A spin glass with local fields on the square lattice, repeating every 25 sites

The infinite square lattice consists of the integer points (x, y), with metric R² = x² + y². Spins σ = ±1 have H = −Σ J σσ′ − Σ η σ, with bonds on the pairs at R² = 1. The couplings have periods (5,0) and (0,5). Counting x from 0 along each row, the rows y = 0 to 4 of a cell are abcde, fghij, klmno, pqrst, uvwxy. Two letters name a bond, which may cross into the next cell. Unless listed, J = 1 and η = 0.

Sample 1: J = −1 on bg, in, kl, mr, ns, qr; η = −1 on l, s; η = 1 on h; η = −2 on t; η = 2 on o, v, w.
Sample 2: J = −1 on ey, kl, kp; η = −1 on j, l, m, p, s; η = −2 on h; η = 2 on c, w.
Sample 3: J = −1 on ab, bg, de, in, jo, kl, kp, lm, mr, no, ns, pq, qr, qv, uy; η = −1 on i, o, u; η = 1 on f, q, r; η = −2 on c, p, v, x; η = 2 on a, g, m.
Sample 4: J = −1 on ae, gh, hi, kp, mr, no, ot; η = −1 on d, o, q, x; η = 1 on b, f, m; η = −2 on g, u; η = 2 on v.

Bound each sample's ground-state energy per cell, E₀, over all configurations of the infinite lattice.

Per cell, E = −S + 2W, where S is the sum of the strengths |J| and |η|, and W is that sum over the broken (positive) terms. A loop with a negative product of J, or a path [a…b] with a negative product of J and its two end fields, must break one of these terms. If such loops and paths are weighted so that those through each term add to at most its strength, their total weight is at most W. Those tried here repeat no letter, paths have at most 6 terms, and loops must close in the infinite lattice.

Sample 1 has S = 61. Its shortest candidate has 3 terms ([ot]), and the best weights give W ≥ 1. Breaking ot in every cell would pay for it, but gives abgf no break. Allowing up to 4, 5, 6 terms (15, 37, 107 candidates) gives 7, 17/2, 9.
The certificate puts weight 1 on abgf, hinm, klqp, nots, qrwv, [hgl], [sxw], [tpuv], [ojeyt]. So E₀ ≥ −61 + 2·9 = −43.
Setting σ = −1 only on r, s, t breaks bg, in, kl, ot, pt, rw, sx, ty, l (a single letter is a field), so W = 9 and E₀ = −43. The shortest loops and paths proved 11% of W. A ground state can break terms with spare strength only at zero density, and here these are ae, au, bc, bv, cd, ch, cw, de, di, dx, fj, fk, ij, ko, lm, mr, rs, uy, xy, o, v, w.

Sample 2 has S = 61. Its shortest candidate has 3 terms ([ch]), and the best weights give W ≥ 1. Breaking ch in every cell would pay for it, but gives aeyu no break. Allowing up to 4, 5 terms (10, 34 candidates) gives 6, 7.
The certificate puts weight 1 on [ch], aeyu, fglk, kotp, [mrw], [sxw], [cdej]. So E₀ ≥ −61 + 2·7 = −47.
Setting σ = +1 only on k breaks ey, fk, ko, c, w, so W = 7 and E₀ = −47. The shortest loops and paths proved 14% of W.

Sample 3 has S = 70. Its shortest candidates have 3 terms ([au], [mr], [qr]), and the best weights give W ≥ 2. Breaking au, r in every cell would pay for these, but gives bchg no break. Allowing up to 4 terms (37 candidates) gives 10.
The certificate puts weight 1 on [au], [mr], bchg, deyx, fglk, hinm, ptyu, [fji], [mlq], [okp]. So E₀ ≥ −70 + 2·10 = −50.
Setting σ = +1 only on a, e, f, g, j, k, m, n, q breaks au, ey, gh, gl, hm, ij, ko, lq, uy, r, so W = 10 and E₀ = −50. The shortest loops and paths proved 20% of W.

Sample 4 has S = 63. Its shortest candidates have 3 terms ([bg], [fg], [qv], [uv]), and the best weights give W ≥ 4. Breaking bg, fg, qv, uv in every cell would pay for these, but gives aejf no break. Allowing up to 4, 5 terms (25, 64 candidates) gives 10, 11.
The certificate puts weight 1 on [bg], [fg], [qv], [uv], aeyu, cdih, ghml, ijon, klqp, mnsr, [otsx]. So E₀ ≥ −63 + 2·11 = −41.
Setting σ = +1 only on h, m breaks ae, ch, kp, lm, mn, no, ot, b, f, v, so W = 11 and E₀ = −41. The shortest loops and paths proved 36% of W. Strength is spare on ab, af, bc, bv, cw, de, dx, ej, fj, fk, ko, pt, pu, qr, rw, ty, vw, wx, xy, d, m, u.

All this took 0.2 s, with the cell's loops and paths already listed.